3-state Potts model on the square-octagon lattice, with J₁, J₂, J₃, J₄ and J₆

The infinite square-octagon lattice consists of the integer points (x, y) with exactly one coordinate divisible by 3, with metric R² = x² + y². Each site has one of 3 colours s, and H = Σ J δ(sᵢ, sⱼ), counting each pair once, with couplings labelled by symmetry class.

class | R² | example | pairs per site
1 | 1 | (1,0) to (2,0) | 1/2
2 | 2 | (1,0) to (0,1) | 1
3 | 4 | (−1,0) to (1,0) | 1/2
4 | 5 | (2,0) to (0,1) | 2
6 | 9 | (−2,0) to (1,0) | 1

Bound the ground-state energy per site, E₀, for (J₁, J₂, J₃, J₄, J₆) = (−12, 1, 3, 4, 5), (8, −1, 2, −3, −3), (6, 5, 3, −1, 1) and (5, 2, 1, 1, 1).

With spatial averages P = ⟨δ(sᵢ, sⱼ)⟩, the energy per site is E = (1/2)J₁P₁ + J₂P₂ + (1/2)J₃P₃ + 2J₄P₄ + J₆P₆. An inequality that holds in every state of a small cluster can be averaged over all the cluster's symmetry images. That makes it a linear constraint on these moments in any configuration, periodic or not. Below, a, b, c, … are the values on a cluster's sites, in order, and brackets give the classes of their pairs. Each step adds a constraint that the last optimum violates, and minimizes E again. The steps were picked from a wider search, with the final certificate known.

For (−12, 1, 3, 4, 5), E = −6P₁ + P₂ + (3/2)P₃ + 8P₄ + 5P₆. Term by term, E ≥ −6 at the moments (P₁, P₂, P₃, P₄, P₆) = (1, 0, 0, 0, 0).
On the 4-site cluster a (0,−1), b (−2,0), c (1,0), d (0,1) [ac, cd in class 2; ad in 3; ab, bd in 4; bc in 6], unit weights give ⟨Σ N²⟩ = 4 + 4P₂ + 2P₃ + 4P₄ + 2P₆ ≥ 4+1+1, or L₁ = −1 + 2P₂ + P₃ + 2P₄ + P₆ ≥ 0. Here N is the total weight of the sites of one colour, and 3 integers with a given sum have the least Σ N² when as equal as possible. It was −1 at the last optimum; now linear programming gives E ≥ −11/2 at (1, 1/2, 0, 0, 0).
On the triangle a (1,0), b (2,0), c (0,1) [ab in 1; ac in 2; bc in 4], weights −1, 1, 1 give ⟨Σ N²⟩ = 3 − 2P₁ − 2P₂ + 2P₄ ≥ 1, or L₂ = 1 − P₁ − P₂ + P₄ ≥ 0. It was −1/2; now E ≥ −9/2 at (1, 0, 1, 0, 0).
On (−1,0), (1,0), (2,0) [bc in 1; ab in 3; ac in 6], weights 1, −1, 1 give ⟨Σ N²⟩ = 3 − 2P₁ − 2P₃ + 2P₆ ≥ 1, or L₃ = 1 − P₁ − P₃ + P₆ ≥ 0. It was −1; now E ≥ −15/4 at (1, 1/4, 0, 1/4, 0).
The certificate is E + 15/4 = (9/4)L₁ + (7/2)L₂ + (3/4)L₃ + (7/4)(1 − P₁) + 2P₆, in which no term is negative. From above, a search of periodic cells suggests colour 1 at (−1,0), (1,3); colour 2 at (0,1), (0,2); otherwise colour 3, with periods (3,3), (3,−3) (8-site cell). Per cell 4 of 4, 2 of 8, 0 of 4, 4 of 16 and 0 of 8 pairs are alike, which matches the optimum, so E₀ = −15/4.
Relative to the ordering energy (a uniformly random configuration’s energy minus this one’s), 19/6 + 15/4 = 83/12, the gap went 33%, 25%, 11%, 0, and dropping one constraint reopens it to 33% (L₁), 25% (L₂) or 11% (L₃). For general couplings the multipliers are (J₂ + 2J₄)/4 on L₁, (2J₄ − J₂)/2 on L₂, (J₂ − 2J₃ + 2J₄)/4 on L₃, (J₂ + 2J₃ − 2J₁ − 6J₄)/4 on (1 − P₁) and (J₃ + 2J₆ − J₂ − 2J₄)/2 on P₆. Varying J₃ alone, the proof holds for −1/2 ≤ J₃ ≤ 9/2.

For (8, −1, 2, −3, −3), E = 4P₁ − P₂ + P₃ − 6P₄ − 3P₆. With L₁ to L₃, E ≥ −10 at (0, 1, 0, 1, 1).
On the sites of L₂, weights 1, 1, −1 give ⟨Σ N²⟩ = 3 + 2P₁ − 2P₂ − 2P₄ ≥ 1, or L₄ = 1 + P₁ − P₂ − P₄ ≥ 0. It was −1; now E ≥ −9 at (0, 0, 0, 1, 1).
On (−2,0), (1,0), (0,1) [bc in 2; ac in 4; ab in 6], weights −1, 1, 1 give ⟨Σ N²⟩ = 3 + 2P₂ − 2P₄ − 2P₆ ≥ 1, or L₅ = 1 + P₂ − P₄ − P₆ ≥ 0. It was −1; now E ≥ −13/2 at (0, 1/2, 0, 1/2, 1).
The certificate is E + 13/2 = (7/2)L₄ + (5/2)L₅ + (1/2)P₁ + P₃ + (1/2)(1 − P₆). Take colour 1 where x + y ≡ 2 mod 3; otherwise colour 2 (4-site cell). Per cell 0 of 2, 2 of 4, 0 of 2, 4 of 8 and 4 of 4 pairs are alike, which matches the optimum, so E₀ = −13/2.
Relative to the ordering energy, −5/3 + 13/2 = 29/6, the gap went 72%, 52%, 0, and dropping one constraint reopens it to 72% (L₄) or 52% (L₅). As P₄ = 1/2 − (1/2)L₄ − (1/2)L₅ + (1/2)P₁ + (1/2)(1 − P₆), any configuration within ε of E₀ has 1/2 − (1/5)ε ≤ P₄ ≤ 1/2 + ε.

For (6, 5, 3, −1, 1), E = 3P₁ + 5P₂ + (3/2)P₃ − 2P₄ + P₆. With L₁ to L₅, E ≥ −2 at (0, 0, 0, 1, 0).
On (−1,0), (1,0), (0,2) [ab in 3; ac, bc in 4], weights 1, 1, −1 give ⟨Σ N²⟩ = 3 + 2P₃ − 4P₄ ≥ 1, or L₆ = 1 + P₃ − 2P₄ ≥ 0. It was −1; now E ≥ −1 at (0, 0, 0, 1/2, 0).
On the square a (0,−1), b (−1,0), c (1,0), d (0,1) [ab, ac, bd, cd in 2; ad, bc in 3], unit weights give ⟨Σ N²⟩ = 4 + 8P₂ + 4P₃ ≥ 4+1+1, or L₇ = −1 + 4P₂ + 2P₃ ≥ 0. It was −1; now E ≥ −3/4 at (0, 0, 1/2, 3/4, 0).
The certificate is E + 3/4 = L₆ + (1/4)L₇ + 3P₁ + 4P₂ + P₆. Take colour 1 at (0,−1), (2,0); colour 2 at (0,1), (1,3); otherwise colour 3, with periods (3,3), (3,−3) (8-site cell). Per cell 0 of 4, 0 of 8, 2 of 4, 12 of 16 and 0 of 8 pairs are alike, which matches the optimum, so E₀ = −3/4.
Relative to the ordering energy, 17/6 + 3/4 = 43/12, the gap went 35%, 7.0%, 0, and dropping one constraint reopens it to 14% (L₆) or 7.0% (L₇). The simpler choice of colour 1 at (2,0); colour 2 at (0,1); otherwise colour 3, with periods (3,0), (0,3) (4-site cell) has moments (0, 1/4, 0, 1/4, 1), so the certificate's nonzero terms are L₆ = 1/2, P₂ = 1/4 and P₆ = 1, and it lies 1/2 + 4·(1/4) + 1 = 5/2 above the lower bound.

For (5, 2, 1, 1, 1), E = (5/2)P₁ + 2P₂ + (1/2)P₃ + 2P₄ + P₆. With L₁ to L₇, E ≥ 1/2 at (0, 0, 1, 0, 0).
On a (1,0), b (2,0), c (0,1), d (3,1), e (0,2), f (3,2), g (1,3), k (2,3), with [ab] for δ(a, b), add these lines, whose means follow the arrows:
  [ab] + [ce] + [df] + [gk] → 4P₁
  [ac] + [bd] + [eg] + [fk] → 4P₂
  [ad] + [ae] + [bc] + [bf] + [cg] + [dk] + [ek] + [fg] → 8P₄
Over 3⁸ states the least sum is 2, so L₈ = −1 + 2P₁ + 2P₂ + 4P₄ ≥ 0. It was −1; now E ≥ 3/4 at (0, 0, 1/2, 1/4, 0).
On a (−1,0), b (1,0), c (2,0), d (0,1) [bc in 1; ad, bd in 2; ab in 3; cd in 4; ac in 6], unit weights give ⟨Σ N²⟩ = 4 + 2P₁ + 4P₂ + 2P₃ + 2P₄ + 2P₆ ≥ 4+1+1, or L₉ = −1 + P₁ + 2P₂ + P₃ + P₄ + P₆ ≥ 0. It was −1/4; now E ≥ 7/8 at (0, 0, 3/4, 1/4, 0).
On a (0,−1), b (−1,0), c (1,0), d (2,0), e (0,1), add:
  2[cd] → 2P₁
  2([ab] + [ac] + [be] + [ce]) → 8P₂
  2[bc] + [ae] → 3P₃
  [ad] + [de] → 2P₄
  2[bd] → 2P₆
Over 3⁵ states the least sum is 3, so L₁₀ = −3 + 2P₁ + 8P₂ + 3P₃ + 2P₄ + 2P₆ ≥ 0. It was −1/4; now E ≥ 9/10 at (0, 1/10, 3/5, 1/5, 0).
The certificate is E − 9/10 = (2/5)L₈ + (1/5)L₉ + (1/10)L₁₀ + (13/10)P₁ + (3/5)P₆. Take colour 1 at (2,−3), (4,−3), (0,−1), (5,0), (7,0), (−3,1), (0,1), (3,1), (−1,3), (1,3), (−3,5), (0,5); colour 2 at (1,−3), (3,−1), (6,−1), (−7,0), (−5,0), (−1,0), (1,0), (6,1), (−3,2), (2,3), (−3,4), (0,4); otherwise colour 3, with periods (3,6), (12,−3) (36-site cell). Per cell 0 of 18, 0 of 36, 15 of 18, 18 of 72 and 0 of 36 pairs are alike, and the moments are (0, 0, 5/6, 1/4, 0), so 9/10 ≤ E₀ ≤ 11/12. The gap, (1/5)·(1/12) = 1/60, comes from L₉ = 1/12. The search did not close it.
Relative to the ordering energy, 8/3 − 11/12 = 7/4, the gap went 24%, 9.5%, 2.4%, 0.95%, and dropping one constraint widens it to 24% (L₈), 2.4% (L₉) or 2.4% (L₁₀). The simpler choice of colour 1 at (0,−1), (3,−1), (0,1), (2,3), (4,3); colour 2 at (−1,0), (1,0), (3,1), (−1,3), (1,3); otherwise colour 3, with periods (6,0), (0,6) (16-site cell) has moments (0, 0, 7/8, 1/4, 0), so the certificate's nonzero terms are L₉ = 1/8 and L₁₀ = 1/8, and it lies (1/5)·(1/8) + (1/10)·(1/8) = 3/80 above the lower bound.

The searches whose results were kept took 0.5 s.